Bound states of a tree with five attractive vertices and four leads

The wires are AB, AC, AD, DE, EF, EH, GI, HK of length 1; DG, HJ of length 2. Half-infinite leads start at D, F, I and K. A continuous ψ has the energy ∫ψ′² + Σαψ(vertex)², with α = −1 at A, C, G, J and K; α = 0 at H; α = 2 at B, D, E, F and I. Count the levels λ = −κ² below the continuum, and bound them.

Bounds on λ and κ are rounded outwards (lower ones down, upper ones up), and for the supersolution κ coth κℓ is rounded down and κ/sinh κℓ up. Percentages and factors come from the printed bounds, and are rounded up.

For given vertex values, named after the vertices, the least energy is approached with ψ linear on the wires and nearly constant on the leads:

2A² + 3B² + 9D²/2 + 5E² + 3F² + G²/2 + 5H²/2 + 3I² − J²/2 − 2AB − 2AC − 2AD − 2DE − DG − 2EF − 2EH − 2GI − HJ − 2HK
= 3(B − A/3)² + 3(F − E/3)² + 3(I − G/3)² + (1/6)(G − 3D)² − (1/2)(J + H)² + (5/3)(A − 3C/5 − 3D/5)² − (3/5)(C + D)² + 3(D − E/3)² + (13/3)(E − 3H/13)² + (36/13)(H − 13K/36)² − (13/36)K².

With three negative squares, there are exactly three negative levels.

Cutting every wire at its midpoint lowers all levels, and forcing ψ = 0 at a vertex's neighbours raises the lowest. Either way, each attractive vertex is left at the centre of a star, whose κ solves one equation.

vertex | cut star | pinned star
A | κ[3 tanh(κ/2)] = 1, κ ≤ 0.84 | unbound: Σ1/ℓ = 3 ≥ 1
C | κ[tanh(κ/2)] = 1, κ ≤ 1.544 | unbound: Σ1/ℓ = 1 ≥ 1
G | κ[tanh(κ/2) + tanh(κ)] = 1, κ ≤ 0.888 | unbound: Σ1/ℓ = 3/2 ≥ 1
J | κ[tanh(κ)] = 1, κ ≤ 1.2 | κ[coth(2κ)] = 1, κ ≥ 0.957
K | κ[1 + tanh(κ/2)] = 1, κ ≤ 0.739 | unbound: Σ1/ℓ = 1 ≥ 1

So −2.39 ≤ λ₁ ≤ −0.915.

For given vertex values, the least energy plus κ²∫ψ² is a quadratic form. Its matrix Q has the diagonal α + κ×(leads) + Σκ coth κℓ and the off-diagonals −κ/sinh κℓ. At κ = 0.99, (κ coth κℓ, κ/sinh κℓ) is (1.307, 0.854) for ℓ = 1; (1.028, 0.279) for ℓ = 2. Rounded down and applied to (5, 2, 14, 1, 2, 1, 1, 10, 1, 100, 7), Q gives

A: 2.921×5 − 0.854×(2 + 14 + 1) = 0.087
B: 3.307×2 − 0.854×5 = 2.344
C: 0.307×14 − 0.854×5 = 0.028
D: 6.632×1 − 0.854×(5 + 2) − 0.279×1 = 0.375
E: 5.921×2 − 0.854×(1 + 1 + 10) = 1.594
F: 4.297×1 − 0.854×2 = 2.589
G: 1.335×1 − 0.279×1 − 0.854×1 = 0.202
H: 3.642×10 − 0.854×(2 + 7) − 0.279×100 = 0.834
I: 4.297×1 − 0.854×1 = 3.443
J: 0.028×100 − 0.279×10 = 0.01
K: 1.297×7 − 0.854×10 = 0.539

Such a positive vector with no negative row (a supersolution) makes Q positive semidefinite, so λ₁ ≥ −0.9801. In general Q has one negative pivot for each level below −κ². Take the pivots from A to K.

At κ = 0.988 they are 2.92, 3.06, 0.036, 4.30, 5.75, 4.17, 1.31, 3.51, 3.74, 0.0045, 0.054, and at 0.987 the negative one is K's −0.23, so −0.9762 ≤ λ₁ ≤ −0.9741.
At κ = 0.964 they are 2.88, 3.03, 0.013, 0.246, 2.86, 4.00, 0.590, 3.14, 2.93, −0.021, 1.32, and at 0.963 the negative ones are D's −0.25 and J's −0.019, so −0.9293 ≤ λ₂ ≤ −0.9273.
At κ = 0.303 they are 2.09, 2.57, −0.517, 4.96, 4.90, 3.14, 0.544, 2.41, 1.55, −0.532, 0.00028, and at 0.302 the negative ones are C's −0.52, J's −0.53 and K's −0.0011, so −0.09181 ≤ λ₃ ≤ −0.09120.

Against those upper bounds, κ² of the deepest cut stars overstates the binding energies by at most a factor of 2.5, 56% and a factor of 8.7, and the supersolution, with κ set just above the numerical ground state's, overstates the first by at most 0.62%.

With R the inverse of the zero-energy form's matrix, changing one α by −1/Rᵥᵥ makes that form singular, and a level passes through zero.

vertex | α | Rᵥᵥ | the count becomes
A | −1 | 0 | 3 for every α
B | 2 | 1/3 | 4 for α < −1
C | −1 | −17/13 | 2 for α ≥ −4/17 ≈ −0.235
D | 2 | 14/39 | 4 for α < −11/14 ≈ −0.786
E | 2 | 3/13 | 4 for α < −7/3
F | 2 | 14/39 | 4 for α < −11/14 ≈ −0.786
G | −1 | 120/13 | 4 for α < −133/120 ≈ −1.11
H | 0 | 0 | 3 for every α
I | 2 | 53/39 | 4 for α < 67/53 ≈ 1.26
J | −1 | −2 | 2 for α ≥ −1/2
K | −1 | −36/13 | 2 for α ≥ −23/36 ≈ −0.639